5 spin-polarized fermions with Coulomb, linear and harmonic forces in 2D

In the 2D continuum (ħ = 1), 5 spin-polarized fermions have H = Σ pᵢ²/2 + Σ (−1/rᵢⱼ + rᵢⱼ + rᵢⱼ²), with 10 pairs. Bound the lowest energy E at zero total momentum.

Final and intermediate bounds are rounded outwards (lower ones down, upper ones up), with their coefficients rounded in the safe direction. Gaps come from the printed numbers.

1. Hall and Post's identity. At zero total momentum Σ pᵢ² = Σ (pᵢ − pⱼ)²/5, so H is 2/5 of a sum over pairs of h = −∇² − 5/(2r) + 5r/2 + 5r²/2. All 10 pairs are odd in r.

2. A Coulomb envelope. Positive powers of r are convex in 1/r, so they lie above their tangents, and −∇² − g/r ≥ −g²/(2ℓ + 1)² at angular momentum ℓ.
Touching at r = 0.75, h ≥ −∇² + 7.96875 − 6.015625/r ≥ 7.96875 − 6.015625²/9 ≥ 3.947 for odd pairs.
So E ≥ 4·3.947 ≥ 15.78.

3. Local energies. If φu > 0 and Q = r(h − ε)(φu)/φ ≥ 0, then h ≥ ε at that angular momentum, by Barta's inequality. The polynomial u is the series solution of Q = 0, cut off and rounded down.
Odd pairs are lowest at ℓ = 1.
ε = 5.39, φ = r·exp(−1.5r − 0.63r²): Q = −ru″ − (3 − 3r − 2.52r²)u′ + (2 − 2.6r − 1.28r² + 0.9124r³)u.
Then u = 1 + 0.666r gives Q ≥ 0.002 + 0.73r − 1.334r² + 0.05992r³ + 0.6076r⁴ ≥ r(r − 0.824)²(1.061 + 0.6076r), term by term.
ε = 5.46, φ = r·exp(−1.9r − 0.63r²): Q = −ru″ − (3 − 3.8r − 2.52r²)u′ + (3.2 − 4.03r − 2.288r² + 0.9124r³)u.
Then u = 1 + 1.066r + 0.429r² gives Q ≥ 0.002 + 0.73554r² − 1.0934r³ − 0.0089336r⁴ + 0.39141r⁵ ≥ r²(r − 0.98)²(0.758 + 0.39141r), term by term.
The first polynomial gives E ≥ 4·5.39 = 21.56, and the last E ≥ 4·5.46 = 21.84.

4. A trial state. Fill the unit oscillator's orbitals, labelled by right and left circular quanta: (0,0) (1,0) (0,1) (2,0) (1,1) for all spins parallel. The pair distribution follows from the form factors ⟨a|e^(ik·r)|b⟩, quoted without e^(−x/2), where x = k²/2. Each mode contributes the Laguerre polynomial Lₙ(y) on the diagonal, and the squared modulus (m!/n!)y^(n−m)[Lₘ^(n−m)(y)]² between m < n quanta, with y = x/2. The squared form factors between different orbitals are x/2 for (0,0)(1,0), (0,0)(0,1); x²/8 for (0,0)(2,0); x²/4 for (0,0)(1,1), (1,0)(0,1); x − x²/2 + x³/16 for (1,0)(2,0); x/2 − x²/2 + x³/8 for (1,0)(1,1), (0,1)(1,1); x³/16 for (0,1)(2,0); x²/2 − x³/4 + x⁴/32 for (2,0)(1,1).
The diagonal form factors sum to 5 − 3x + 3x²/8, whose square is 25 − 30x + 51x²/4 − 9x³/4 + 9x⁴/64.
Exchange removes the sum of all squared moduli, 5 + 5x²/2 − x³/2 + 9x⁴/64.
Halving the rest, Σ⟨e^(ik·rᵢⱼ)⟩ = (10 − 15x + 41x²/8 − 7x³/8)e^(−x). By Fourier transformation, xʲe^(−x) adds to ⟨rˢ⟩ the Gaussian's value times (−s/2)(1 − s/2)…(j − 1 − s/2).
In Σ⟨1/rᵢⱼ⟩ the powers of x count as 1, 1/2, 3/4, 15/8 times √(π/2), which gives (10 − 15/2 + 123/32 − 105/64)·√(π/2) ≥ 5.8944.
In Σ⟨rᵢⱼ⟩ the powers of x count as 1, −1/2, −1/4, −3/8 times √(π/2), which gives (10 + 15/2 − 41/32 + 21/64)·√(π/2) ≤ 20.739.
In Σ⟨rᵢⱼ²⟩ the powers of x count as 1, −1, 0, 0 times 2, which gives (10 + 15)·2 = 50.
No particle can lose a quantum, so the centre of mass is in its ground state, and the relative motion has the oscillator energy 6 + 4 = 10, half of it kinetic.

5. The upper bound. Stretching that state by t gives ⟨H⟩ ≤ 5/t² − 5.8944/t + 20.739t + 50t². At t = 0.47, E ≤ 30.89.

Result: 21.84 ≤ E ≤ 30.89. Relative to the trial state's kinetic energy, 5/0.47² ≈ 22.6, the gaps are 66.9% (Coulomb envelope), 41.3% (first polynomial) and 40.0% (last polynomial). The pair's numerical solution, which guided each ε, would give 22.06 (uncertified).

Second case. 5 spin-polarized fermions have H = Σ pᵢ²/2 + Σ (−2/rᵢⱼ + rᵢⱼ + rᵢⱼ²/4), with 10 pairs.

1. Hall and Post's identity. At zero total momentum Σ pᵢ² = Σ (pᵢ − pⱼ)²/5, so H is 2/5 of a sum over pairs of h = −∇² − 5/r + 5r/2 + 5r²/8. All 10 pairs are odd in r.

2. A Coulomb envelope.
Touching at r = 0.7, h ≥ −∇² + 4.41875 − 6.65375/r ≥ 4.41875 − 6.65375²/9 ≥ −0.501 for odd pairs.
So E ≥ 4(−0.501) ≥ −2.01.

3. Local energies.
Odd pairs are lowest at ℓ = 1.
ε = 0.22, φ = r·exp(−2.1r − 0.31r²): Q = −ru″ − (3 − 4.2r − 1.24r²)u′ + (1.3 − 2.15r − 0.104r² + 0.2406r³)u.
Then u = 1 + 0.433r gives Q ≥ 0.001 + 0.2315r − 0.4981r² + 0.1955r³ + 0.1041r⁴ ≥ r(r − 0.79)²(0.359 + 0.1041r), term by term.
Hence E ≥ 4·0.22 = 0.88.

4. A trial state. As in the last case.

5. The upper bound. Stretching that state by t gives ⟨H⟩ ≤ 5/t² − 11.788/t + 20.739t + 25t²/2. At t = 0.5, E ≤ 9.92.

Result: 0.88 ≤ E ≤ 9.92. Relative to the trial state's kinetic energy, 5/0.5² = 20.0, the gaps are 59.65% (Coulomb envelope) and 45.2% (last polynomial). The pair's numerical solution would give 1.09 (uncertified).

Third case. 5 spin-polarized fermions have H = Σ pᵢ²/2 + Σ (1/rᵢⱼ + 2rᵢⱼ + rᵢⱼ²/2), with 10 pairs.

1. Hall and Post's identity. At zero total momentum Σ pᵢ² = Σ (pᵢ − pⱼ)²/5, so H is 2/5 of a sum over pairs of h = −∇² + 5/(2r) + 5r + 5r²/4. All 10 pairs are odd in r.

2. A Coulomb envelope.
Touching at r = 0.98, h ≥ −∇² + 13.4015 − 4.65498/r ≥ 13.4015 − 4.65498²/9 ≥ 10.9938 for odd pairs.
So E ≥ 4·10.9938 ≥ 43.975.

3. Local energies.
Odd pairs are lowest at ℓ = 1.
ε = 12.3, φ = r·exp(−1.2r − 0.44r²): Q = −ru″ − (3 − 2.4r − 1.76r²)u′ + (6.1 − 10.22r + 2.888r² + 0.4756r³)u.
Then u = 1 + 2.03r gives Q ≥ 0.01 + 7.035r − 14.29r² + 6.338r³ + 0.9654r⁴ ≥ r(r − 0.930)²(8.133 + 0.9654r), term by term.
ε = 12.55, φ = r·exp(−1.8r − 0.44r²): Q = −ru″ − (3 − 3.6r − 1.76r²)u′ + (7.9 − 12.27r + 1.832r² + 0.4756r³)u.
Then u = 1 + 2.63r + 2.24r² gives Q ≥ 0.01 + 0.055r + 8.014r² − 14.31r³ + 5.354r⁴ + 1.065r⁵ ≥ r²(r − 1.03)²(7.547 + 1.065r), term by term.
ε = 12.66, φ = r·exp(−2.2r − 0.44r²): Q = −ru″ − (3 − 4.4r − 1.76r²)u′ + (9.1 − 13.98r + 1.128r² + 0.4756r³)u.
Then u = 1 + 3.03r + 3.36r² + 1.61r³ gives Q ≥ 0.01 + 0.045r + 0.0954r² + 4.650r³ − 8.776r⁴ + 3.414r⁵ + 0.7657r⁶ ≥ r³(r − 0.970)²(4.899 + 0.7657r), term by term.
ε = 12.71, φ = r·exp(−2.7r − 0.44r²): Q = −ru″ − (3 − 5.4r − 1.76r²)u′ + (10.6 − 16.48r + 0.248r² + 0.4756r³)u.
Then u = 1 + 3.53r + 5r² + 3.68r³ + 1.46r⁴ gives Q ≥ 0.01 + 0.0864r² + 0.1350r³ + 8.714r⁴ − 10.50r⁵ + 2.112r⁶ + 0.6943r⁷ ≥ r⁴(r − 1.45)²(4.125 + 0.6943r), term by term.
The first polynomial gives E ≥ 4·12.3 = 49.2, and the last E ≥ 4·12.71 = 50.84.

4. A trial state. Fill the unit oscillator's orbitals, labelled by right and left circular quanta: (0,0) (1,0) (0,1) (2,0) (1,1) for all spins parallel. The squared form factors between different orbitals are x/2 for (0,0)(1,0), (0,0)(0,1); x²/8 for (0,0)(2,0); x²/4 for (0,0)(1,1), (1,0)(0,1); x − x²/2 + x³/16 for (1,0)(2,0); x/2 − x²/2 + x³/8 for (1,0)(1,1), (0,1)(1,1); x³/16 for (0,1)(2,0); x²/2 − x³/4 + x⁴/32 for (2,0)(1,1).
The diagonal form factors sum to 5 − 3x + 3x²/8, whose square is 25 − 30x + 51x²/4 − 9x³/4 + 9x⁴/64.
Exchange removes the sum of all squared moduli, 5 + 5x²/2 − x³/2 + 9x⁴/64.
Halving the rest, Σ⟨e^(ik·rᵢⱼ)⟩ = (10 − 15x + 41x²/8 − 7x³/8)e^(−x).
In Σ⟨1/rᵢⱼ⟩ the powers of x count as 1, 1/2, 3/4, 15/8 times √(π/2), which gives (10 − 15/2 + 123/32 − 105/64)·√(π/2) ≤ 5.8945.
In Σ⟨rᵢⱼ⟩ the powers of x count as 1, −1/2, −1/4, −3/8 times √(π/2), which gives (10 + 15/2 − 41/32 + 21/64)·√(π/2) ≤ 20.739.
In Σ⟨rᵢⱼ²⟩ the powers of x count as 1, −1, 0, 0 times 2, which gives (10 + 15)·2 = 50.
No particle can lose a quantum, so the centre of mass is in its ground state, and the relative motion has the oscillator energy 6 + 4 = 10, half of it kinetic.

5. The upper bound. Stretching that state by t gives ⟨H⟩ ≤ 5/t² + 5.8945/t + 41.478t + 25t². At t = 0.576, E ≤ 57.490.

Result: 50.84 ≤ E ≤ 57.490. Relative to the trial state's kinetic energy, 5/0.576² ≈ 15.1, the gaps are 89.5% (Coulomb envelope), 54.9% (first polynomial) and 44.0% (last polynomial). The pair's numerical solution would give 51.174 (uncertified).